CH⁶⁺ at a bond length of 6, lowest δ state: a moment bootstrap for the energy, and which identities to add

An electron moves around two fixed nuclei on the z axis: A, of charge 6, at z = −3, and B, of charge 1, at z = 3. Its distances are a from A and b from B. E is the lowest level with angular momentum 2 about the z axis. In atomic units, without the constant Coulomb energy between A and B,
  H = −∇²/2 + V, with V = −6/a − 1/b.
A large variational calculation gives E ≈ −2.16251 (computed), and the continuum for this symmetry starts at 0. The task is to prove a lower bound without a basis set.

Use the prolate spheroidal coordinates λ = (a + b)/6 and μ = (a − b)/6, and let p = λ² − μ², so that λ ≥ 1, −1 ≤ μ ≤ 1 and V = 5μ/(3p) − 7λ/(3p). The lowest state is unique and has no nodes beyond those that its symmetry forces, so it is χ times a function of λ and μ, where χ = (x + iy)². As ∇²χ = 0, ∇²(χf) = χΔf, where Δf = ∇²f + 2∇χ·∇f/χ. Then
  |∇λ|² = (λ² − 1)/(9p), |∇μ|² = (1 − μ²)/(9p), ∇λ·∇μ = 0, Δλ = 2λ/(3p), Δμ = −2μ/(3p).

Let ψ be the lowest state, ⟨X⟩ the mean of X with weight |ψ|², and g = ∇ ln(ψ/χ). For any function f, ⟨f(H − E)⟩ = 0, which after integrating by parts reads
  ⟨f|g|²/2 + f(V − E) − Δf/4⟩ = 0.
For any vector field Y, integrating by parts gives
  ⟨Y·g + div Y/2⟩ = 0,
where div includes the weight |χ|², so that div(h∇v) = ∇h·∇v + hΔv. Here Y and ∇f must stay bounded near the charges, have no jumps, and grow at most like a power, so that no boundary term is left. The bootstrap keeps a few of these identities, forgets that they come from a wave function, and allows any probability distribution of the configuration and of g that satisfies them. The bound is the lowest energy of any allowed distribution. An identity that this distribution already satisfies can't improve it alone. One that it violates may not either, if other distributions tie with it. To prove a bound, add the identities with multipliers, so that f and Y become sums. Completing the square in g gives
  ⟨f(V − E) − Δf/4 + div Y/2 − |Y|²/(2f)⟩ ≤ 0, provided that f ≥ 0.
So if the function in these brackets is nowhere negative with E₀ in place of E, then (E − E₀)⟨f⟩ ≥ 0, and E ≥ E₀. “Proved” means that this was verified rigorously for all configurations by Bernstein subdivision. Proved bounds are rounded down, and the gaps and their percentages come from the bounds and E as printed. Limits are for ε → 0⁺, and a vanishing probability can still add to a mean that is large there. The distributions are rounded, so they meet even the kept identities only to within about 3% of their terms.

Each round scans a list of 20 simple identities for single additions, taking each f with its matching Y. It also looks for groups, by adding all the identities up to some degree and, if they gain, dropping the least useful in turn. It sets aside additions that gain too little, are numerically doubtful, or would bring more than 6 new identities or 17 in all. Of the rest it keeps the one with the largest estimate of ln(old gap/new gap)/(n + 1), even if another has a better bound. Here n is the number of identities added, and the gap is to the computed E. Any other additions shown are picked afterwards, and only if their bounds are worse and don't nearly tie. The tests on the distributions also come afterwards, and play no part in the choice.

Start with (1) and (2):
  (1) f = 1: ⟨|g|²⟩/2 + 5⟨μ/p⟩/3 − 7⟨λ/p⟩/3 − E = 0.
  (2) Y = ∇λ: ⟨∇λ·g⟩ + ⟨λ/p⟩/3 = 0.
With f = 1 and Y = 12∇λ, E ≥ −8 is proved, which leaves a gap of 5.8 to the computed E.
The allowed distribution with the lowest energy is about this one (computed), which no wave function has:
  probability 1 at λ = 1/ε + 1, μ = 0 (far away, in the midplane), with g = −12∇λ
  probability 8ε at λ = 1, μ = ε − 1 (at A), with g = −12∇λ

Round 1. Some of the candidate identities, tested on this distribution with E = −8:
  (3) Y = ∇μ: ⟨∇μ·g⟩ − ⟨μ/p⟩/3 = 0.
    Here the left side is 0 + 1.33 ≈ 1.33.
  (4) Y = μ∇λ: ⟨μ∇λ·g⟩ + ⟨λμ/p⟩/3 = 0.
    Here the left side is 0 − 1.33 ≈ −1.33.
  (5) f = μ: ⟨μ|g|²⟩/2 + ⟨μ/p⟩/6 − 7⟨λμ/p⟩/3 + 5⟨μ²/p⟩/3 − E⟨μ⟩ = 0.
    Here the left side is 0 − 0.67 + 9.33 + 6.67 + 0 ≈ 15.33.
Adding identities to those kept so far would give (computed):
  (3): E ≥ −2.72
  (4): no gain (meaning under about 1% of what is left to gain)
  (3), (4) and (5): E ≥ −2.19
Keep (3), (4) and (5). Leaving one of them out would give, for example (computed):
  (3) and (4) alone: E ≥ −2.72
  (3) and (5) alone: E ≥ −2.72
With f = 1 + 0.204μ and Y = (6.12 + 1.25μ)∇λ + 5.02∇μ, E ≥ −2.194 is proved, which leaves a gap of 0.031.
The allowed distribution with the lowest energy is about this one (computed), which no wave function has:
  probability 0.969 at λ = 1.275, μ = −0.79 (1.5 from A), with g = −6.12∇λ − 5.98∇μ
  probability 0.031 at λ = 1.27, μ = 1 (on the axis, 0.81 from B), with g = −6.12∇λ − 4.17∇μ

Round 2. Some of the candidate identities, tested on this distribution with E = −2.194:
  (6) Y = μ²∇μ: ⟨μ²∇μ·g⟩ + ⟨μ/p⟩/9 − 4⟨μ³/p⟩/9 = 0.
    Here the left side is −0.151 − 0.079 + 0.190 ≈ −0.040.
  (7) f = λ: ⟨λ|g|²⟩/2 − ⟨λ/p⟩/6 − 7⟨λ²/p⟩/3 + 5⟨λμ/p⟩/3 − E⟨λ⟩ = 0.
    Here the left side is 2.61 − 0.22 − 3.86 − 1.52 + 2.80 ≈ −0.19.
  (8) Y = λ∇λ: ⟨λ∇λ·g⟩ + 7⟨λ²/p⟩/18 − ⟨1/p⟩/18 = 0.
    Here the left side is −0.552 + 0.643 − 0.057 ≈ 0.034.
  (9) Y = λ∇μ: ⟨λ∇μ·g⟩ − ⟨λμ/p⟩/3 = 0.
    Here the left side is −0.308 + 0.303 ≈ −0.005.
Adding identities to those kept so far would give (computed):
  (6): E ≥ −2.169
  (7) and (8): E ≥ −2.193
  (9): no gain
Keep (6). With f = 1 + 0.192μ and Y = (6.07 + 1.16μ)∇λ + (5.48 − 0.57μ²)∇μ, E ≥ −2.1691 is proved, which leaves a gap of 0.0066.
The allowed distribution with the lowest energy is about this one (computed), which no wave function has:
  probability 0.865 at λ = 1.277, μ = −0.72 (1.7 from A), with g = −6.07∇λ − 6.02∇μ
  probability 0.13 at λ = 1.28, μ = −1 (on the axis, 0.84 from A), with g = −6.08∇λ − 6.08∇μ
  probability 0.005 at λ = 1.3, μ = 1 (on the axis, 0.90 from B), with g = −6.07∇λ − 4.12∇μ

Round 3. Some of the candidate identities, tested on this distribution with E = −2.1691:
  (9) as above.
    Here the left side is −0.320 + 0.322 ≈ 0.002.
  (7) as above.
    Here the left side is 2.60 − 0.21 − 3.77 − 1.61 + 2.77 ≈ −0.22.
  (8) as above.
    Here the left side is −0.539 + 0.628 − 0.055 ≈ 0.034.
  (10) f = μ²: ⟨μ²|g|²⟩/2 − ⟨1/p⟩/18 + 7⟨μ²/p⟩/18 − 7⟨λμ²/p⟩/3 + 5⟨μ³/p⟩/3 − E⟨μ²⟩ = 0.
    Here the left side is 1.19 − 0.05 + 0.24 − 1.83 − 0.81 + 1.27 ≈ 0.01.
  (11) f = λ²: ⟨λ²|g|²⟩/2 + ⟨1/p⟩/18 − 7⟨λ²/p⟩/18 − 7⟨λ³/p⟩/3 + 5⟨λ²μ/p⟩/3 − E⟨λ²⟩ = 0.
    Here the left side is 3.32 + 0.05 − 0.63 − 4.81 − 2.06 + 3.54 ≈ −0.59.
  (12) Y = μ²∇λ: ⟨μ²∇λ·g⟩ + ⟨λμ²/p⟩/3 = 0.
    Here the left side is −0.263 + 0.262 ≈ −0.001.
Adding identities to those kept so far would give (computed):
  (9): no gain
  (7) and (8): no gain
  (8), (10) and (11): E ≥ −2.1662
  (10) and (12): no gain
Keep (8), (10) and (11). Leaving one of them out would give, for example (computed):
  (8) and (11) alone: E ≥ −2.1669
  (10) and (11) alone: no gain
With f = 1 + 0.1946μ + 0.005λ² + 0.006μ² and Y = (5.9709 + 0.152λ + 1.2μ)∇λ + (5.5104 − 0.54μ²)∇μ, E ≥ −2.1664 is proved, which leaves a gap of 0.0039.
One more round was tried, but did not end in a better proved bound.

With 9 identities, the gap is 0.067% of the first one, and 0.18% of the binding energy.